An exciton on an ionized donor in a cavity of radius 8: a lower bound from the local energy, built term by term

Particles 1 and 2 move with masses 1 and 2 and charges −1 and 1, around a fixed particle 3 of charge 1. The distances of 1 and 2 from 3 are a and b, and from each other u. Throughout, ∇² stands for Σ∇ᵢ²/mᵢ and ∇f·∇g for Σ∇ᵢf·∇ᵢg/mᵢ, summed over the moving particles. A hard wall confines them to a ≤ 8 and b ≤ 8. E is the ground-state energy. In units with ħ = 1, in which the Coulomb energy of unit charges at unit distance is 1,
  H = −∇²/2 + V, with V = −1/a + 1/b − 1/u.
A large variational calculation gives E ≈ −0.47614 (computed). The task is to prove a lower bound without a basis set.

The configurations are |a − b| ≤ u ≤ a + b, with a ≤ 8 and b ≤ 8. The cosines of the triangle's angles at 1, 2 and 3 are c₁ = (a² + u² − b²)/(2au), c₂ = (b² + u² − a²)/(2bu) and c = (a² + b² − u²)/(2ab). The lowest state is unique and has no nodes, so it is a function of a, b and u. With Δ = ∇²,
  |∇a|² = 1, |∇b|² = 1/2, |∇u|² = 3/2, ∇a·∇b = 0, ∇a·∇u = c₁, ∇b·∇u = c₂/2, Δa = 2/a, Δb = 1/b, Δu = 3/u.

The local energy of φ = exp(−S) is
  W = Hφ/φ = V + ΔS/2 − |∇S|²/2.
For any state ψ of this form, integration by parts gives ⟨ψ|H − W|ψ⟩ = ∫|∇ψ − ψ∇φ/φ|²/2 ≥ 0, so E ≥ inf W (Barta's inequality). Here S must be finite inside the region. It may have cusps, but no kink across a surface, which would add a delta function to W. W is concave in the coefficients of S, so optimizing them is a convex problem with one constraint for each configuration, and only a few constraints are active. Adding a multiple of f to S changes W at the rate Δf/2 − ∇S·∇f. It can raise the best bound by at most its coefficient times the sum of these rates, weighted by the active constraints' Lagrange multipliers. Limits are for ε → 0⁺. Where W diverges, the constraint is that its leading coefficient is not negative, and the rates are those of that coefficient. The rates use the printed coefficients. Multipliers and optimized values are only computed. The multipliers add up to 1, apart from those where W diverges, and negligible ones are left out. “Proved” means that W ≥ the bound, with its denominators cleared, was verified rigorously for all configurations by Bernstein subdivision. Proved bounds are rounded down, and the gaps and their percentages come from the bounds and E as printed.

Start with S = αa + βb + γu + δ ln(64 − a²) + η ln(64 − b²), for which
  W = (α − 1)/a + (β + 2)/(2b) + (3γ − 2)/(2u) − 3γ²/4 − 3δ/(64 − a²) − 2δa²/(64 − a²)² − 3η/(2(64 − b²)) − ηb²/(64 − b²)² − (α − 2δa/(64 − a²))²/2 − (β − 2ηb/(64 − b²))²/4 − γc₁(α − 2δa/(64 − a²)) − γc₂(β − 2ηb/(64 − b²))/2.
With η = −0.6, δ = 0, γ = 0.67, β = −0.2 and α = 1, E ≥ −1.35 is proved, which leaves a gap of 0.87 to the computed E.
At the optimum, the active constraints are:
  (1) a = 7.1, b = 6.8, u = 13.9 (in line on opposite sides of 3): multiplier 0.57
  (2) a = 7.75, b = 4.89, u = 2.86 (in line on the same side of 3): multiplier 0.33
  (3) a = 7, b = 5, u = 2 (in line on the same side of 3): multiplier 0.1
  (4) a = ε, b = 1 + ε, u = 1 (particle 1 at 3, in line on the same side of 3): εW → α − 1, multiplier 1.5
  (5) a = 1, b = 1, u = ε (particles 1 and 2 together): εW → 3γ/2 − 1, multiplier 1.2
Constraint (1) lies on a = b + ℓ, u = 2b + ℓ for some ℓ, where
  W = (β + 2)/(2b) + (3γ − 2)/(2(2b + ℓ)) − 3η/(2(64 − b²)) − ηb²/(64 − b²)² − 3δ/((8 + b + ℓ)(8 − b − ℓ)) − 2δ(b + ℓ)²/((8 + b + ℓ)²(8 − b − ℓ)²) + (α − 1)/(b + ℓ) − (α + γ − 2δ(b + ℓ)/((8 + b + ℓ)(8 − b − ℓ)))²/2 − (β + γ − 2ηb/(64 − b²))²/4.

Each new term comes from a scan of simple ones, with constants sized from the variational wave function. Every candidate in turn is added, with all the coefficients roughly optimized, and one is picked by how much of the gap it closes, with a penalty for a long Δf. The other candidates shown are sampled afterwards, favouring those that gain, but leaving out any that beat it or nearly tie. Pairs of the candidates shown are tried too, though some may be skipped. A pair is kept only if it looks clearly better than those tried that include the term picked and have no tiny coefficient. The search also tries dropping a term that it added earlier, or changing any constant in it. These tries are reported only when they are adopted.

Round 1. About 200 candidates are tried for a term ζf, including these:
  f = ln(50 + a² + u²), Δf = (750 + 7a² + 4b² + 5u²)/(50 + a² + u²)².
  f = a², Δf = 6.
  f = (a − b)²/(1 + u)², Δf = 4(a − b)/(a(1 + u)²) − 2(a − b)/(b(1 + u)²) + 3/(1 + u)² − 6(a − b)²/(u(1 + u)³) + 4(a − b)(c₂ − 2c₁)/(1 + u)³ + 9(a − b)²/(1 + u)⁴.
  f = (a² − b²)²/(1 + u), Δf = 6(a² − b²)/(1 + u) + 8a²/(1 + u) + 4b²/(1 + u) − 3(a² − b²)²/(u(1 + u)²) − 8ac₁(a² − b²)/(1 + u)² + 4bc₂(a² − b²)/(1 + u)² + 3(a² − b²)²/(1 + u)³.
  f = (a² − b²)/(10 + u), Δf = 3/(10 + u) − 3(a² − b²)/(u(10 + u)²) − 4ac₁/(10 + u)² + 2bc₂/(10 + u)² + 3(a² − b²)/(10 + u)³.
  f = (b − u)/(20 + b + u), Δf = 1/(b(20 + b + u)) − 3/(u(20 + b + u)) − (b − u)/(b(20 + b + u)²) − 3(b − u)/(u(20 + b + u)²) + 2/(20 + b + u)² + 2(2 + c₂)(b − u)/(20 + b + u)³.
With all the coefficients optimized again:
  f | rates at (1), (2), (3), (4), (5) | weighted sum | best ζ | bound
  ln(50 + a² + u²) | −0.27, −0.27, −0.25, 0, 0 | −0.27 | −5.8 | −0.68
  a² | −21, −23, −20, 0, 0 | −22 | −0.031 | −1.27
  (a − b)²/(1 + u)² | 0.0036, −0.37, −0.56, −0.5, 0 | −0.93 | no gain (meaning under about 1% of what is left to gain)
  (a² − b²)²/(1 + u) | 11, −380, −310, 0, 0 | −150 | no gain
  (a² − b²)/(10 + u) | −0.66, −1.9, −2.0, 0, 0 | −1.2 | −1.2 | −1.11
  (b − u)/(20 + b + u) | 0.030, 0.075, 0.069, 0, −0.075 | −0.041 | −24 | −1.15
Keep ln(50 + a² + u²), so that S = αa + βb + γu + δ ln(64 − a²) + η ln(64 − b²) + ζ ln(50 + a² + u²).
With ζ = −6, η = −0.7, δ = −0.09, γ = 0.78, β = 0.3 and α = 1.19, E ≥ −0.7 is proved, which leaves a gap of 0.22.
At the optimum, the active constraints are:
  (1) a = 0.55, b = 1.92, u = 2.47 (in line on opposite sides of 3): multiplier 0.5483
  (2) a = 2.66, b = 2.15, u = 0.51 (in line on the same side of 3): multiplier 0.24
  (3) a = 1.2, b = 6.4, u = 5.2 (in line on the same side of 3): multiplier 0.21
  (4) a = 7.54, b = 7.35, u = 14.89 (in line on opposite sides of 3): multiplier 0.001
  (5) a = 7.57, b = 7.35, u = 14.92 (in line on opposite sides of 3): multiplier 0.0005
  (6) a = 6.5, b = 7.5, u = 1 (in line on the same side of 3): multiplier 0.0002

Round 2. About 200 candidates are tried for a term κf, including these:
  f = u², Δf = 9.
  f = ln(5 + a² + u²), Δf = (75 + 7a² + 4b² + 5u²)/(5 + a² + u²)².
  f = (u − a)²/(1 + b)², Δf = −4(u − a)/(a(1 + b)²) + 6(u − a)/(u(1 + b)²) + (5 − 4c₁)/(1 + b)² − 2(u − a)²/(b(1 + b)³) − 4c₂(u − a)/(1 + b)³ + 3(u − a)²/(1 + b)⁴.
  f = b⁴, Δf = 10b².
  f = bu/(20 + b + u), Δf = 3b/(u(20 + b + u)) + u/(b(20 + b + u)) + c₂/(20 + b + u) − b(6 + c₂)/(20 + b + u)² − u(2 + c₂)/(20 + b + u)² + 2bu(2 + c₂)/(20 + b + u)³.
  f = a²/(0.5 + a), Δf = 6/(0.5 + a) − 6a/(0.5 + a)² + 2a²/(0.5 + a)³.
  f = (a² − b²)/(1 + u), Δf = 3/(1 + u) − 3(a² − b²)/(u(1 + u)²) − 4ac₁/(1 + u)² + 2bc₂/(1 + u)² + 3(a² − b²)/(1 + u)³.
With all the coefficients optimized again:
  f | rates at (1), (2), (3), (4), (5), (6) | weighted sum | best κ | bound
  u² | −3.5, 3.0, 12, −59, −59, 1.7 | 1.2 | no gain
  ln(5 + a² + u²) | −0.36, −0.21, 0.31, −0.28, −0.29, 0.14 | −0.18 | −0.37 | −0.640
  (u − a)²/(1 + b)² | −0.69, −1.2, 0.26, −0.041, −0.040, 0.24 | −0.61 | −0.34 | −0.613
  b⁴ | 10, 30, −150, −970, −980, −1700 | −21 | −0.00029 | −0.680
  bu/(20 + b + u) | −0.065, 0.12, 0.13, −0.44, −0.44, −0.0031 | 0.020 | 0.65 | −0.675
  a²/(0.5 + a) | 0.59, −0.91, −0.12, −1.2, −1.2, 0.40 | 0.078 | 0.21 | −0.668
  (a² − b²)/(1 + u) | 0.0020, −7.9, 1.5, −0.46, −0.47, 14 | −1.6 | −0.018 | −0.661
Keep (u − a)²/(1 + b)², so that S = αa + βb + γu + δ ln(64 − a²) + η ln(64 − b²) + ζ ln(50 + a² + u²) + κ(u − a)²/(1 + b)².
With κ = −0.3, ζ = −3.7, η = −0.8, δ = −0.03, γ = 0.67, β = −0.01 and α = 1, E ≥ −0.617 is proved, which leaves a gap of 0.14.
At the optimum, the active constraints are:
  (1) a = 0.89, b = 2.48, u = 2.7 (95° apart as seen from 3): multiplier 0.94
  (2) a = 7.43, b = 7.1, u = 14.53 (in line on opposite sides of 3): multiplier 0.06
  (3) a = ε, b = ε, u = ε² (both at 3, in the same direction from 3): ε²W → 3γ/2 − 1, multiplier 0.22
  (4) a = ε², b = ε + ε², u = ε (both at 3, in line on the same side of 3): ε²W → α − 1, multiplier 0.026

Round 3. About 190 candidates are tried for a term νf, including these:
  f = b²/(20 + a + u)², Δf = 3/(20 + a + u)² − 4b²/(a(20 + a + u)³) − 6b²/(u(20 + a + u)³) − 4bc₂/(20 + a + u)³ + 3b²(5 + 4c₁)/(20 + a + u)⁴.
  f = b²/(2 + a + u)², Δf = 3/(2 + a + u)² − 4b²/(a(2 + a + u)³) − 6b²/(u(2 + a + u)³) − 4bc₂/(2 + a + u)³ + 3b²(5 + 4c₁)/(2 + a + u)⁴.
  f = ln(2 + a − b + u), Δf = 2/(a(2 + a − b + u)) − 1/(b(2 + a − b + u)) + 3/(u(2 + a − b + u)) − (3 + 2c₁ − c₂)/(2 + a − b + u)².
  f = ln(5 + a² + u²).
  f = 1/(3 + b + u), Δf = −1/(b(3 + b + u)²) − 3/(u(3 + b + u)²) + 2(2 + c₂)/(3 + b + u)³.
  f = b²/(30 + a + b + u), Δf = 3/(30 + a + b + u) − 2b²/(a(30 + a + b + u)²) − 3b²/(u(30 + a + b + u)²) − b(3 + 2c₂)/(30 + a + b + u)² + 2b²(3 + 2c₁ + c₂)/(30 + a + b + u)³.
One more from the sample is left out, because its weighted sum of rates is unreliable.
With all the coefficients optimized again:
  f | rates at (1), (2), (3), (4) | weighted sum | best ν | bound
  b²/(20 + a + u)² | 0.0012, 0.0000030, 0, 0 | 0.0011 | 13 | −0.598
  b²/(2 + a + u)² | 0.071, 0.0096, 0, 0 | 0.067 | 0.55 | −0.581
  ln(2 + a − b + u) | −0.22, −0.14, 0.75, 0.5 | −0.037 | −0.18 | −0.608
  ln(5 + a² + u²) | −0.061, −0.25, 0, 0 | −0.072 | −0.18 | −0.605
  1/(3 + b + u) | 0.0084, 0.0038, −0.17, 0 | −0.029 | −0.67 | −0.596
  b²/(30 + a + b + u) | 0.017, −0.068, 0, 0 | 0.012 | 2.6 | −0.586
Keep b²/(2 + a + u)², so that S = αa + βb + γu + δ ln(64 − a²) + η ln(64 − b²) + ζ ln(50 + a² + u²) + κ(u − a)²/(1 + b)² + νb²/(2 + a + u)².
With ν = 0.56, κ = −0.36, ζ = −3.3, η = −0.8, δ = −0.008, γ = 0.67, β = −0.21 and α = 1.001, E ≥ −0.583 is proved, which leaves a gap of 0.11.
At the optimum, the active constraints are:
  (1) a = 0.87, b = 2.38, u = 2.48 (86° apart as seen from 3): multiplier 0.75
  (2) a = 7.5, b = 6.8, u = 14.3 (in line on opposite sides of 3): multiplier 0.2
  (3) a = 0.4, b = 4.4, u = 4 (in line on the same side of 3): multiplier 0.05
  (4) a = ε², b = ε + ε², u = ε (both at 3, in line on the same side of 3): ε²W → α − 1, multiplier 0.039
  (5) a = ε, b = ε, u = ε² (both at 3, in the same direction from 3): ε²W → 3γ/2 − 1, multiplier 0.029
  (6) a = 8 − ε − 0.0003ε², b = 8 − ε, u = 0.0003ε² (particles 1 and 2 together, both at the wall): ε²W → −δ²/2 − η²/4 + 5000γ − δ/2 − η/4 − 80000κ/81 − 640ν − 10000/3, multiplier 0.000044

Round 4. About 180 candidates are tried for a term τf, including these:
  f = (u − a)²/(20 + a + u), Δf = −4(u − a)/(a(20 + a + u)) + 6(u − a)/(u(20 + a + u)) + (5 − 4c₁)/(20 + a + u) − 2(u − a)²/(a(20 + a + u)²) − 3(u − a)²/(u(20 + a + u)²) − 2(u − a)/(20 + a + u)² + (5 + 4c₁)(u − a)²/(20 + a + u)³.
  f = (a − b)³/(1 + u)², Δf = 6(a − b)²/(a(1 + u)²) − 3(a − b)²/(b(1 + u)²) + 9(a − b)/(1 + u)² − 6(a − b)³/(u(1 + u)³) + 6(a − b)²(c₂ − 2c₁)/(1 + u)³ + 9(a − b)³/(1 + u)⁴.
  f = (a − b)²/(1 + u)².
  f = u².
  f = (a − b)²/(3 + u)², Δf = 4(a − b)/(a(3 + u)²) − 2(a − b)/(b(3 + u)²) + 3/(3 + u)² − 6(a − b)²/(u(3 + u)³) + 4(a − b)(c₂ − 2c₁)/(3 + u)³ + 9(a − b)²/(3 + u)⁴.
  f = 1/(20 + a + u), Δf = −2/(a(20 + a + u)²) − 3/(u(20 + a + u)²) + (5 + 4c₁)/(20 + a + u)³.
With all the coefficients optimized again:
  f | rates at (1), (2), (3), (4), (5), (6) | weighted sum | best τ | bound
  (u − a)²/(20 + a + u) | 0.059, −0.055, −0.030, 0, 0, −3300 | −0.11 | −0.038 | −0.579
  (a − b)³/(1 + u)² | −0.60, 0.0085, 4.3, 0, 0, 0 | −0.23 | no gain
  (a − b)²/(1 + u)² | 0.17, 0.0018, −0.83, 0, 0, 0 | 0.086 | 0.031 | −0.579
  u² | 1.4, −41, 11, 0, 0, 0 | −6.6 | −0.0061 | −0.559
  (a − b)²/(3 + u)² | 0.053, 0.0014, −0.38, 0, 0, 0 | 0.021 | 0.099 | −0.579
  1/(20 + a + u) | 0.000075, 0.0015, −0.0046, −0.0025, −0.0038, −6.4 | −0.00036 | −18 | −0.579
Keep u², so that S = αa + βb + γu + δ ln(64 − a²) + η ln(64 − b²) + ζ ln(50 + a² + u²) + κ(u − a)²/(1 + b)² + νb²/(2 + a + u)² + τu².
With τ = −0.006, ν = 0.7, κ = −0.4, ζ = −2.7, η = −0.8, δ = −0.06, γ = 0.68, β = −0.07 and α = 1.011, E ≥ −0.562 is proved, which leaves a gap of 0.086.
At the optimum, the active constraints are:
  (1) a = 1.2, b = 2.4, u = 2.6 (86° apart as seen from 3): multiplier 0.933
  (2) a = 0.4, b = 4.9, u = 4.5 (in line on the same side of 3): multiplier 0.03
  (3) a = 7, b = 5, u = 2 (in line on the same side of 3): multiplier 0.02
  (4) a = 7, b = 6.5, u = 13.5 (in line on opposite sides of 3): multiplier 0.01
  (5) a = 7.26, b = 7.62, u = 0.36 (in line on the same side of 3): multiplier 0.007
  (6) a = 0.0003ε², b = 8 − ε + 0.0003ε², u = 8 − ε + 0.0006ε² (particle 1 at 3, particle 2 at the wall, in line on opposite sides of 3): the coefficient of 1/ε² in W, multiplier 0.000066
  (7) a = 8 − ε − 0.0003ε², b = 8 − ε, u = 0.0003ε² (particles 1 and 2 together, both at the wall): ε²W → −δ²/2 − η²/4 + 5000γ − δ/2 − η/4 − 80000κ/81 − 640ν − 10000/3, multiplier 0.000045

Round 5. About 180 candidates are tried for a term ξf, including these:
  f = ln(1 + b), Δf = 1/(b(1 + b)) − 1/(2(1 + b)²).
  f = (u − a)²/(1 + b), Δf = −4(u − a)/(a(1 + b)) + 6(u − a)/(u(1 + b)) + (5 − 4c₁)/(1 + b) − (u − a)²/(b(1 + b)²) − 2c₂(u − a)/(1 + b)² + (u − a)²/(1 + b)³.
  f = b²/(5 + b), Δf = 3/(5 + b) − 3b/(5 + b)² + b²/(5 + b)³.
  f = (u − a)²/(10 + b), Δf = −4(u − a)/(a(10 + b)) + 6(u − a)/(u(10 + b)) + (5 − 4c₁)/(10 + b) − (u − a)²/(b(10 + b)²) − 2c₂(u − a)/(10 + b)² + (u − a)²/(10 + b)³.
With all the coefficients optimized again:
  f | best ξ | bound
  ln(1 + b) | −1.6 | −0.540
  (u − a)²/(1 + b) | −0.021 | −0.555
  b²/(5 + b) | 0.95 | −0.542
  (u − a)²/(10 + b) | −0.034 | −0.555
Keep ln(1 + b), so that S = αa + βb + γu + δ ln(64 − a²) + η ln(64 − b²) + ζ ln(50 + a² + u²) + κ(u − a)²/(1 + b)² + νb²/(2 + a + u)² + τu² + ξ ln(1 + b).
With ξ = −1.6, τ = −0.007, ν = 0.6, κ = −0.4, ζ = −2.5, η = −0.6, δ = 0, γ = 0.667, β = 0.31 and α = 1, E ≥ −0.543 is proved, which leaves a gap of 0.067.
At the optimum, the active constraints are:
  (1) a = 1.07, b = 3.11, u = 3.44 (99° apart as seen from 3): multiplier 0.419
  (2) a = 2.5, b = 2, u = 1.4 (34° apart as seen from 3): multiplier 0.26
  (3) a = 0.46, b = 6, u = 5.54 (in line on the same side of 3): multiplier 0.21
  (4) a = 1.4, b = 6.5, u = 7.9 (in line on opposite sides of 3): multiplier 0.09
  (5) a = 7.2, b = 6.8, u = 14 (in line on opposite sides of 3): multiplier 0.02
  (6) a = 7.3, b = 7.5, u = 0.2 (in line on the same side of 3): multiplier 0.001
  (7) a = ε, b = ε, u = ε² (both at 3, in the same direction from 3): ε²W → 3γ/2 − 1, multiplier 0.1

Round 6. About 170 candidates are tried for a term θf, including these:
  f = b⁴.
  f = a²/(3 + a + b + u), Δf = 6/(3 + a + b + u) − a²/(b(3 + a + b + u)²) − 3a²/(u(3 + a + b + u)²) − 2a(3 + 2c₁)/(3 + a + b + u)² + 2a²(3 + 2c₁ + c₂)/(3 + a + b + u)³.
  f = b/(2 + a + u), Δf = 1/(b(2 + a + u)) − 2b/(a(2 + a + u)²) − 3b/(u(2 + a + u)²) − c₂/(2 + a + u)² + b(5 + 4c₁)/(2 + a + u)³.
  f = b²/(5 + a + u)², Δf = 3/(5 + a + u)² − 4b²/(a(5 + a + u)³) − 6b²/(u(5 + a + u)³) − 4bc₂/(5 + a + u)³ + 3b²(5 + 4c₁)/(5 + a + u)⁴.
With all the coefficients optimized again:
  f | best θ | bound
  b⁴ | −0.00014 | −0.538
  a²/(3 + a + b + u) | −0.093 | −0.539
  b/(2 + a + u) | 1.0 | −0.527
  b²/(5 + a + u)² | −2.0 | −0.533
Keep b/(2 + a + u), so that S = αa + βb + γu + δ ln(64 − a²) + η ln(64 − b²) + ζ ln(50 + a² + u²) + κ(u − a)²/(1 + b)² + νb²/(2 + a + u)² + τu² + ξ ln(1 + b) + θb/(2 + a + u).
With θ = 1, ξ = −2.2, τ = −0.008, ν = 0.04, κ = −0.44, ζ = −2.5, η = −0.66, δ = 0, γ = 0.7, β = 0.34 and α = 1.017, E ≥ −0.53 is proved, which leaves a gap of 0.054.
At the optimum, the active constraints are:
  (1) a = 0.82, b = 4.15, u = 4.13 (83° apart as seen from 3): multiplier 0.545
  (2) a = 6.7, b = 5.1, u = 1.6 (in line on the same side of 3): multiplier 0.17
  (3) a = 0.5, b = 5.2, u = 4.7 (in line on the same side of 3): multiplier 0.1
  (4) a = 2.03, b = 1.63, u = 1.37 (42° apart as seen from 3): multiplier 0.1
  (5) a = 7.62, b = 6.82, u = 14.44 (in line on opposite sides of 3): multiplier 0.05
  (6) a = 7.03, b = 7.55, u = 0.52 (in line on the same side of 3): multiplier 0.02
  (7) a = 0.34, b = 0.81, u = 0.47 (in line on the same side of 3): multiplier 0.01
  (8) a = 1.3, b = 6.6, u = 7.9 (in line on opposite sides of 3): multiplier 0.005

Round 7. The term b²/(2 + a + u)² now adds little, as the others alone can reach −0.527.
Drop it, so that S = αa + βb + γu + δ ln(64 − a²) + η ln(64 − b²) + ζ ln(50 + a² + u²) + κ(u − a)²/(1 + b)² + τu² + ξ ln(1 + b) + θb/(2 + a + u).
With θ = 1.07, ξ = −2.2, τ = −0.008, κ = −0.43, ζ = −2.5, η = −0.7, δ = −0.008, γ = 0.701, β = 0.32 and α = 1.018, E ≥ −0.53 is proved, which leaves a gap of 0.054.
At the optimum, the active constraints are:
  (1) a = 0.79, b = 4.25, u = 4.19 (80° apart as seen from 3): multiplier 0.59
  (2) a = 6.7, b = 5.1, u = 1.6 (in line on the same side of 3): multiplier 0.18
  (3) a = 2.05, b = 1.61, u = 1.37 (42° apart as seen from 3): multiplier 0.09
  (4) a = 0.5, b = 5.1, u = 4.6 (in line on the same side of 3): multiplier 0.06
  (5) a = 7.62, b = 6.82, u = 14.44 (in line on opposite sides of 3): multiplier 0.05
  (6) a = 7, b = 7.55, u = 0.55 (in line on the same side of 3): multiplier 0.02
  (7) a = 0.35, b = 0.84, u = 0.49 (in line on the same side of 3): multiplier 0.01

Round 8. About 180 candidates are tried for a term νf, including these:
  f = ln(10 + (u − a)²), Δf = −4(u − a)/(a(10 + (u − a)²)) + 6(u − a)/(u(10 + (u − a)²)) + (5 − 4c₁)/(10 + (u − a)²) + 2(4c₁ − 5)(u − a)²/(10 + (u − a)²)².
  f = (a − b)²/(3 + u)².
  f = b²u, Δf = 3b²/u + 3u + 2bc₂.
  f = a²u, Δf = 3a²/u + 6u + 4ac₁.
  f = b²/(a + u), Δf = 3/(a + u) − 2b²/(a(a + u)²) − 3b²/(u(a + u)²) − 2bc₂/(a + u)² + b²(5 + 4c₁)/(a + u)³.
With all the coefficients optimized again:
  f | best ν | bound
  ln(10 + (u − a)²) | −0.28 | −0.513
  (a − b)²/(3 + u)² | −0.24 | −0.520
  b²u | no gain
  a²u | −0.000086 | −0.527
  b²/(a + u) | no gain
Keep ln(10 + (u − a)²), so that S = αa + βb + γu + δ ln(64 − a²) + η ln(64 − b²) + ζ ln(50 + a² + u²) + κ(u − a)²/(1 + b)² + τu² + ξ ln(1 + b) + θb/(2 + a + u) + ν ln(10 + (u − a)²).
With ν = −0.28, θ = 1.1, ξ = −2.3, τ = −0.009, κ = −0.16, ζ = −2.4, η = −0.65, δ = 0, γ = 0.697, β = 0.413 and α = 1, E ≥ −0.515 is proved, which leaves a gap of 0.039.

In all, S = a + 0.413b + 0.697u − 0.65 ln(64 − b²) − 2.4 ln(50 + a² + u²) − 0.16(u − a)²/(1 + b)² − 0.009u² − 2.3 ln(1 + b) + 1.1b/(2 + a + u) − 0.28 ln(10 + (u − a)²)
gives E ≥ −0.515. The gap is 4.4% of the first one. Optimized, all the terms give −0.513, and leaving out one that was added earlier would give:
  without ln(50 + a² + u²): −0.73
  without (u − a)²/(1 + b)²: −0.546
  without u²: −0.569
  without ln(1 + b): −0.542
  without b/(2 + a + u): −0.564